Ten impenetrable particles of unequal masses

Point particles of masses 1, 6, 1, 2, 1, 4, 1, 2, 4 and 6 keep that order in a hard box of length 1. H = −Σ(1/mᵢ)∂ᵢ², and ψ vanishes at every contact, so this is a billiard in a 10-simplex. Bound its ground energy E, in units of π².

Bounds are rounded outwards (lower ones down, upper ones up). Percentages come from the printed bounds.

Equal masses m are free fermions with E = 385/m, and adding mass lowers E, so 385/6 ≤ E ≤ 385.

Let s₀, …, s₁₀ be the gaps. Their product φ is positive, and its local energy Hφ/φ, whose minimum is a lower bound (Barta), is 2/(s₀s₁) + 1/(3s₁s₂) + 2/(s₂s₃) + 1/(s₃s₄) + 2/(s₄s₅) + 1/(2s₅s₆) + 2/(s₆s₇) + 1/(s₇s₈) + 1/(2s₈s₉) + 1/(3s₉s₁₀). Apply AM–GM with the weights (8, 1, 7, 3, 7, 2, 7, 4, 3, 4)/46. The resulting monomial is least at s = (8, 9, 8, 10, 10, 9, 9, 11, 7, 7, 4)/92, so π²E ≥ 8×46³/(4⁴·6⁴·7³⁵·8³⁰·9²⁷·10²⁰·11¹¹·12³·24⁴)^(1/46), or E ≥ 129.0.

Dropping the kinetic energy of every (k + 1)-th particle turns it into a wall that may stand anywhere. A block between walls costs e/length², and by Hölder the blocks together cost at least (Σ∛e)³. Unequal blocks are triangles and tetrahedra, certified by finite elements. Their e and all cube roots are rounded down.

k | frozen particles | blocks' masses and e | cost
1 | 1, 3, 5, 7, 9 | (6) 1/6; (2) 1/2; (4) 1/4; (2) 1/2; (6) 1/6 | (0.550 + 0.793 + 0.629 + 0.793 + 0.550)³ ≥ 36.42
1 | 2, 4, 6, 8, 10 | (1) 1; (1) 1; (1) 1; (1) 1; (4) 1/4 | (1 + 1 + 1 + 1 + 0.629)³ ≥ 99.18
2 | 1, 4, 7, 10 | (6, 1) 2.475; (1, 4) 2.812; (2, 4) 1.821 | (1.352 + 1.411 + 1.221)³ ≥ 63.23
2 | 2, 5, 8 | (1) 1; (1, 2) 3.643; (4, 1) 2.812; (4, 6) 1.031 | (1 + 1.538 + 1.411 + 1.010)³ ≥ 121.9
2 | 3, 6, 9 | (1, 6) 2.475; (2, 1) 3.643; (1, 2) 3.643; (6) 1/6 | (1.352 + 1.538 + 1.538 + 0.550)³ ≥ 123.3
3 | 1, 5, 9 | (6, 1, 2) 6.729; (4, 1, 2) 7.369; (6) 1/6 | (1.887 + 1.945 + 0.550)³ ≥ 84.14
3 | 2, 6, 10 | (1) 1; (1, 2, 1) 11.72; (1, 2, 4) 7.518 | (1 + 2.271 + 1.958)³ ≥ 142.9
3 | 3, 7 | (1, 6) 2.475; (2, 1, 4) 7.369; (2, 4, 6) 4.058 | (1.352 + 1.945 + 1.595)³ ≥ 117.0
3 | 4, 8 | (1, 6, 1) 9.806; (1, 4, 1) 10.34; (4, 6) 1.031 | (2.140 + 2.178 + 1.010)³ ≥ 151.2

Each particle moves in k of its k + 1 rows, so E ≥ 36.42 + 99.18 ≥ 135.6, E ≥ (63.23 + 121.9 + 123.3)/2 ≥ 154.2 and E ≥ (84.14 + 142.9 + 117.0 + 151.2)/3 ≥ 165.0. From above, try Πsᵃ, with a power a for each gap.

gap | adjacent Σ1/m | a | Σ(1/m)/(2a − 1) | mean s
s₀ | 1 | 3/2 | 1/2 | 4/43.5 = 0.092
s₁ | 1 + 1/6 = 7/6 | 3/2 | 7/12 | 4/43.5 = 0.092
s₂ | 1/6 + 1 = 7/6 | 3/2 | 7/12 | 4/43.5 = 0.092
s₃ | 1 + 1/2 = 3/2 | 7/4 | 3/5 | 4.5/43.5 = 0.103
s₄ | 1/2 + 1 = 3/2 | 7/4 | 3/5 | 4.5/43.5 = 0.103
s₅ | 1 + 1/4 = 5/4 | 3/2 | 5/8 | 4/43.5 = 0.092
s₆ | 1/4 + 1 = 5/4 | 3/2 | 5/8 | 4/43.5 = 0.092
s₇ | 1 + 1/2 = 3/2 | 7/4 | 3/5 | 4.5/43.5 = 0.103
s₈ | 1/2 + 1/4 = 3/4 | 5/4 | 1/2 | 3.5/43.5 = 0.080
s₉ | 1/4 + 1/6 = 5/12 | 5/4 | 5/18 | 3.5/43.5 = 0.080
s₁₀ | 1/6 | 1 | 1/6 | 3/43.5 = 0.069

With Σ(2a + 1) = 43.5 and the fourth column's sum, Dirichlet's integral gives π²E ≤ 42.5×41.5×(1019/180)/4. A polynomial factor improves on it:

degree | terms | E ≤ | excess over 165.0 | time
0 | 1 | 253.0 | 53% | 10 ms
1 | 11 | 246.1 | 49% | 10 ms
2 | 66 | 228.1 | 38% | 20 ms
3 | 286 | 221.6 | 34% | 0.2 s

So 165.0 ≤ E ≤ 221.6, where the lower bound is that of k = 3. The last trial state has the mean gaps (0.090, 0.094, 0.096, 0.106, 0.106, 0.098, 0.098, 0.105, 0.083, 0.070, 0.054).